Density-matrix bounds for acrolein (H₂CCHCHO) as the C1–C2 bond stretches, (8e, 8o)

The model geometry is planar Cs, with these bond lengths in Å: C1–C2 1.33; C2–C3 1.46; C3–O 1.20; C1–H1 1.08; C1–H2 1.08; C2–H3 1.08; C3–H4 1.11. Angles: C3–C2–C1 122°, O–C3–C2 125°, H3–C2–C1 122°, H1–C1–C2 122°, H2–C1–C2 121°, H4–C3–C2 114°. Dihedrals: O–C3–C2–C1 180°, C3–C2–C1–H1 180°. From there C1–C2 is set to r = 1.1, 1.33, 1.6, 1.9, 2.3, 2.7 and 3.3 Å, the pieces moving rigidly. At each point H is the Coulomb Hamiltonian of 8 electrons in the 8 natural orbitals of a ¹A′ CASSCF/6-31G solution, with 11 inner orbitals (10 a′, 1 a″) kept full. This finite model is defined by its integrals in double precision, and its lower bounds say nothing about the continuum.

Orbitals at 1.33 Å (Cs labels; main atomic weights):
1 (a′): σ(C1–C2); C1 2p 21%, C2 2s 21%, C1 2s 20%
2 (a′): σ(C1–H2, C2–H3); C2 2p 25%, C1 2p 21%, H3 1s 20%
3 (a′): σ(C–C, C–H); C1 2p 34%, C2 2p 31%, H2 1s 19%
4 (a″): π(C1–C2); C2 2p 49%, C1 2p 47%
5 (a″): π*(C1–C2); C1 2p 53%, C2 2p 45%
6 (a′): σ*(C–C, C–H); H2 1s 22%, C1 2s 22%, C2 2s 20%
7 (a′): σ*(C1–H2, C2–H3); H3 1s 25%, H2 1s 24%, C1 2p 17%
8 (a′): σ*(C1–C2); C2 2p 34%, C1 2p 32%, H3 1s 11%

E(r) is H's lowest singlet eigenvalue, in millihartree (mEh) from −190.675 hartree. The correlation energy will mean its depth below the restricted Hartree–Fock solution of H that is reached from Φ, the closed-shell determinant of these orbitals with most weight in that state. How do the lower bounds hold up along this path, and do MP2 or coupled cluster fall below them?

Energy bounds are rounded outwards (lower ones down, upper ones up), and MP2, CCSD and CCSD(T) energies towards E. The bounds' gaps, and the percentages that follow, come from the printed numbers.

⟨H⟩ is linear in the one- and two-electron density matrices (the moments), so its minimum under conditions that every state obeys is a lower bound, here certified in interval arithmetic. The minimizing moments are called the optimum. With annihilators a, occupations n = a†a and their total N, ⟨B†B⟩ ≥ 0 for any linear combination B of monomials aa (D), a†a† (Q) or a†a (G). For aaa (T1) or a†aa (T2), the three-electron terms cancel in ⟨B†B + BB†⟩ ≥ 0. The moments are spin-invariant, and obey the sum rules ⟨X(N − 8)⟩ = ⟨XS_z⟩ = 0 for X = 1 or a†a.

Full CI gives the trial state Ψ (¹A′), which is numerically exact, so the gaps below are the lower bounds' own slack.
r | natural occupations | weight of Φ | correlation energy | E ≤
1.1 Å | 1.99 1.98 1.98 1.96 0.04 0.02 0.02 0.01 | 0.96 | 79.3 | 21.595
1.33 Å | 1.98 1.98 1.98 1.92 0.08 0.02 0.02 0.02 | 0.94 | 96.9 | −96.971
1.6 Å | 1.98 1.98 1.96 1.85 0.15 0.04 0.02 0.02 | 0.89 | 123 | −59.927
1.9 Å | 1.98 1.98 1.92 1.70 0.30 0.08 0.02 0.02 | 0.80 | 160 | 20.645
2.3 Å | 1.98 1.98 1.79 1.41 0.59 0.21 0.02 0.02 | 0.62 | 209 | 102.328
2.7 Å | 1.98 1.98 1.54 1.17 0.83 0.46 0.02 0.02 | 0.42 | 222 | 141.517
3.3 Å | 1.98 1.98 1.23 1.04 0.96 0.77 0.02 0.02 | 0.26 | 233 | 157.760

Lower bounds, with each gap as a share of the correlation energy:
r | DQ | DQG | DQG+T1 | DQG+T1+T2
1.1 Å | −265 (361%) | 12.00 (12%) | 19.54 (2.6%) | 21.442 (0.19%)
1.33 Å | −607 (526%) | −107.31 (11%) | −99.39 (2.5%) | −97.222 (0.26%)
1.6 Å | −1095 (842%) | −71.88 (9.7%) | −63.18 (2.6%) | −60.414 (0.40%)
1.9 Å | −1412 (895%) | 6.24 (9.0%) | 16.54 (2.6%) | 19.746 (0.56%)
2.3 Å | −1674 (850%) | 88.25 (6.7%) | 98.17 (2.0%) | 101.263 (0.51%)
2.7 Å | −1880 (911%) | 129.59 (5.4%) | 138.63 (1.3%) | 140.992 (0.24%)
3.3 Å | −2140 (986%) | 151.11 (2.9%) | 156.448 (0.56%) | 157.657 (0.044%)
mean seconds | 0.2 | 0.4 | 0.9 | 6.5

Next is the DQG optimum, uncertified. An eigenvalue is the least value of a condition's mean square over B with coefficients of norm 1 (– if above −10⁻⁵).
r | DQG gap | largest difference from Ψ's occupations | T1 eigenvalue | T2 eigenvalue | gap closed by T1
1.1 Å | 9.595 | 0.0060 | −0.0046 | −0.0074 | 79%
1.33 Å | 10.339 | 0.010 | −0.0050 | −0.0085 | 77%
1.6 Å | 11.953 | 0.016 | −0.0064 | −0.012 | 73%
1.9 Å | 14.405 | 0.0099 | −0.010 | −0.020 | 72%
2.3 Å | 14.078 | 0.021 | −0.021 | −0.034 | 70%
2.7 Å | 11.927 | 0.044 | −0.043 | −0.070 | 76%
3.3 Å | 6.65 | 0.065 | −0.052 | −0.087 | 80%

At 1.33 Å, Ψ has the leading weights |22220000⟩ 0.935, |22202000⟩ 0.030, |22111001⟩ 0.0041 (digits are occupations of that point's natural orbitals, in order). The DQG optimum violates T1, for example on orbitals 2 [σ(C1–H2, C2–H3)], 4 [π(C1–C2)] and 5 [π*(C1–C2)]. Take B₁ = a₄↑a₂↓a₂↑ and B₂ = a₅↓a₅↑a₄↑ (braces are anticommutators).
rounded mean of | Ψ | DQG
{B₁†, B₁} = n₂↑n₂↓n₄↑ + (1−n₂↑)(1−n₂↓)(1−n₄↑) = 1 − n₂↑ − n₂↓ − n₄↑ + n₂↑n₂↓ + n₂↑n₄↑ + n₂↓n₄↑ | 0.9489 | 0.9510
{B₂†, B₂} = n₄↑n₅↑n₅↓ + (1−n₄↑)(1−n₅↑)(1−n₅↓) | 0.0007 | 0.0003
{B₁†, B₂} = [n₄↑ + (1−n₄↑)]a†₂↑a†₂↓a₅↓a₅↑ = a†₂↑a†₂↓a₅↓a₅↑ | −0.0147 | −0.0389
In the last column the cross term's size exceeds the Cauchy–Schwarz limit √(0.9510×0.0003) = 0.0169. For B = B₁ + 16B₂, ⟨B†B + BB†⟩ = 0.9510 + 256×0.0003 − 32×0.0389 = −0.2170, against 0.6577 in Ψ. Alone, this 2×2 block gives E ≥ −107.28, closing 0.3% of the gap.

That optimum also violates T2, for example on orbitals 5 [π*(C1–C2)], 6 [σ*(C–C, C–H)] and 7 [σ*(C1–H2, C2–H3)]. Take B₁ = a†₇↓a₆↑a₅↑ and B₂ = a†₆↓a₇↑a₅↑.
rounded mean of | Ψ | DQG
{B₁†, B₁} = n₅↑n₆↑(1−n₇↓) + (1−n₅↑)(1−n₆↑)n₇↓ = n₇↓ + n₅↑n₆↑ − n₅↑n₇↓ − n₆↑n₇↓ | 0.0054 | 0.0034
{B₂†, B₂} = n₅↑(1−n₆↓)n₇↑ + (1−n₅↑)n₆↓(1−n₇↑) | 0.0055 | 0.0026
{B₁†, B₂} = −[n₅↑ + (1−n₅↑)]a†₆↑a†₆↓a₇↓a₇↑ = −a†₆↑a†₆↓a₇↓a₇↑ | −0.0033 | −0.0039
In the last column the cross term's size exceeds the Cauchy–Schwarz limit √(0.0034×0.0026) = 0.0030. For B = B₁ + B₂, ⟨B†B + BB†⟩ = 0.0034 + 0.0026 − 2×0.0039 = −0.0018, against 0.0043 in Ψ. Alone, this 2×2 block gives E ≥ −107.29, closing 0.2% of the gap.

At 1.9 Å, where the DQG gap is largest in mEh, Ψ has the leading weights |22220000⟩ 0.802, |22202000⟩ 0.123, |22111100⟩ 0.027. The DQG optimum violates T2, for example on orbitals 3 [σ(C1–C2)], 4 [π(C1–C2)] and 6 [σ*(C1–C2)]. Take B₁ = a†₆↓a₆↑a₄↑ and B₂ = a†₃↓a₄↑a₃↑.
rounded mean of | Ψ | DQG
{B₁†, B₁} = n₄↑n₆↑(1−n₆↓) + (1−n₄↑)(1−n₆↑)n₆↓ = n₆↓ + n₄↑n₆↑ − n₄↑n₆↓ − n₆↑n₆↓ | 0.0189 | 0.0199
{B₂†, B₂} = n₃↑(1−n₃↓)n₄↑ + (1−n₃↑)n₃↓(1−n₄↑) | 0.0029 | 0.0003
{B₁†, B₂} = −[n₄↑ + (1−n₄↑)]a†₃↓a†₆↑a₆↓a₃↑ = −a†₃↓a†₆↑a₆↓a₃↑ | 0.0052 | 0.0089
In the last column the cross term's size exceeds the Cauchy–Schwarz limit √(0.0199×0.0003) = 0.0024. For B = B₁ − 2B₂, ⟨B†B + BB†⟩ = 0.0199 + 4×0.0003 − 4×0.0089 = −0.0145, against 0.0097 in Ψ. Alone, this 2×2 block gives E ≥ 6.59, closing 2.4% of the gap.

That optimum also violates T1, for example on orbitals 3 [σ(C1–C2)], 4 [π(C1–C2)], 5 [π*(C1–C2)] and 6 [σ*(C1–C2)]. Take B₁ = a₆↑a₄↓a₄↑ and B₂ = a₅↓a₄↑a₃↑.
rounded mean of | Ψ | DQG
{B₁†, B₁} = n₄↑n₄↓n₆↑ + (1−n₄↑)(1−n₄↓)(1−n₆↑) = 1 − n₄↑ − n₄↓ − n₆↑ + n₄↑n₄↓ + n₄↑n₆↑ + n₄↓n₆↑ | 0.1433 | 0.1506
{B₂†, B₂} = n₃↑n₄↑n₅↓ + (1−n₃↑)(1−n₄↑)(1−n₅↓) | 0.0025 | 0.0001
{B₁†, B₂} = −[n₄↑ + (1−n₄↑)]a†₄↓a†₆↑a₅↓a₃↑ = −a†₄↓a†₆↑a₅↓a₃↑ | 0.0115 | 0.0209
In the last column the cross term's size exceeds the Cauchy–Schwarz limit √(0.1506×0.0001) = 0.0039. For B = B₁ − 5B₂, ⟨B†B + BB†⟩ = 0.1506 + 25×0.0001 − 10×0.0209 = −0.0559, against 0.0908 in Ψ. Alone, this 2×2 block gives E ≥ 6.32, closing 0.6% of the gap.

At 3.3 Å, Ψ has the leading weights |22220000⟩ 0.260, |22202000⟩ 0.229, |22111100⟩ 0.222. The DQG optimum violates T1, for example on orbitals 3 [σ(C1–C2)], 4 [π(C1–C2)], 5 [π*(C1–C2)] and 6 [σ*(C1–C2)]. Take B₁ = a₅↑a₃↓a₃↑ and B₂ = a₆↑a₄↓a₃↑.
rounded mean of | Ψ | DQG
{B₁†, B₁} = n₃↑n₃↓n₅↑ + (1−n₃↑)(1−n₃↓)(1−n₅↑) = 1 − n₃↑ − n₃↓ − n₅↑ + n₃↑n₃↓ + n₃↑n₅↑ + n₃↓n₅↑ | 0.376 | 0.463
{B₂†, B₂} = n₃↑n₄↓n₆↑ + (1−n₃↑)(1−n₄↓)(1−n₆↑) | 0.152 | 0.028
{B₁†, B₂} = [n₃↑ + (1−n₃↑)]a†₃↓a†₅↑a₆↑a₄↓ = a†₃↓a†₅↑a₆↑a₄↓ | 0.236 | 0.172
In the last column the cross term's size exceeds the Cauchy–Schwarz limit √(0.463×0.028) = 0.114. For B = B₁ − 2B₂, ⟨B†B + BB†⟩ = 0.463 + 4×0.028 − 4×0.172 = −0.113, against 0.040 in Ψ. Alone, this 2×2 block gives E ≥ 151.39, closing 4.2% of the gap.

MP2, CCSD (iterated from the CISD amplitudes) and CCSD(T) are floating-point values for the same H, on the restricted Hartree–Fock solution that Φ relaxes to. A value below a lower bound is marked with the first rung that shows it. A – means that the method was not run, the reference being too poor, or did not converge. Unmarked values lie above E.
r | HOMO–LUMO gap (hartree) | MP2 | CCSD | CCSD(T)
1.1 Å | 0.85 | 40.7 | 21.83 | 21.698
1.33 Å | 0.64 | −74.2 | −96.48 | −96.70
1.6 Å | 0.48 | −32.2 | −58.70 | −59.13
1.9 Å | 0.37 | 55.6 | 23.6 | 22.10
2.3 Å | 0.30 | 232.4 | 117.5 | 29.1 < DQG
2.7 Å | 0.33 | 327.3 | – | –
3.3 Å | 0.35 | 360.3 | – | –
CCSD(T) is below this H's exact energy at 2.3 Å, by at least 101.263 − 29.1 = 72.163 mEh (35% of the correlation energy).

One point's lower bound and another's upper bound enclose E(3.3 Å) − E(1.33 Å), which the trial energies put at 254.731.
conditions | at least | at most | width over that
DQG | 151.11 − (−96.971) = 248.081 | 157.760 − (−107.31) = 265.07 | 6.7%
DQG+T1 | 156.448 − (−96.971) = 253.419 | 157.760 − (−99.39) = 257.15 | 1.5%
DQG+T1+T2 | 157.657 − (−96.971) = 254.628 | 157.760 − (−97.222) = 254.982 | 0.14%
DQG proves that 1.33 Å is the lowest of these points in this orbital space, whereas DQ cannot rule out 1.1 Å, 1.6 Å, 1.9 Å, 2.3 Å, 2.7 Å or 3.3 Å.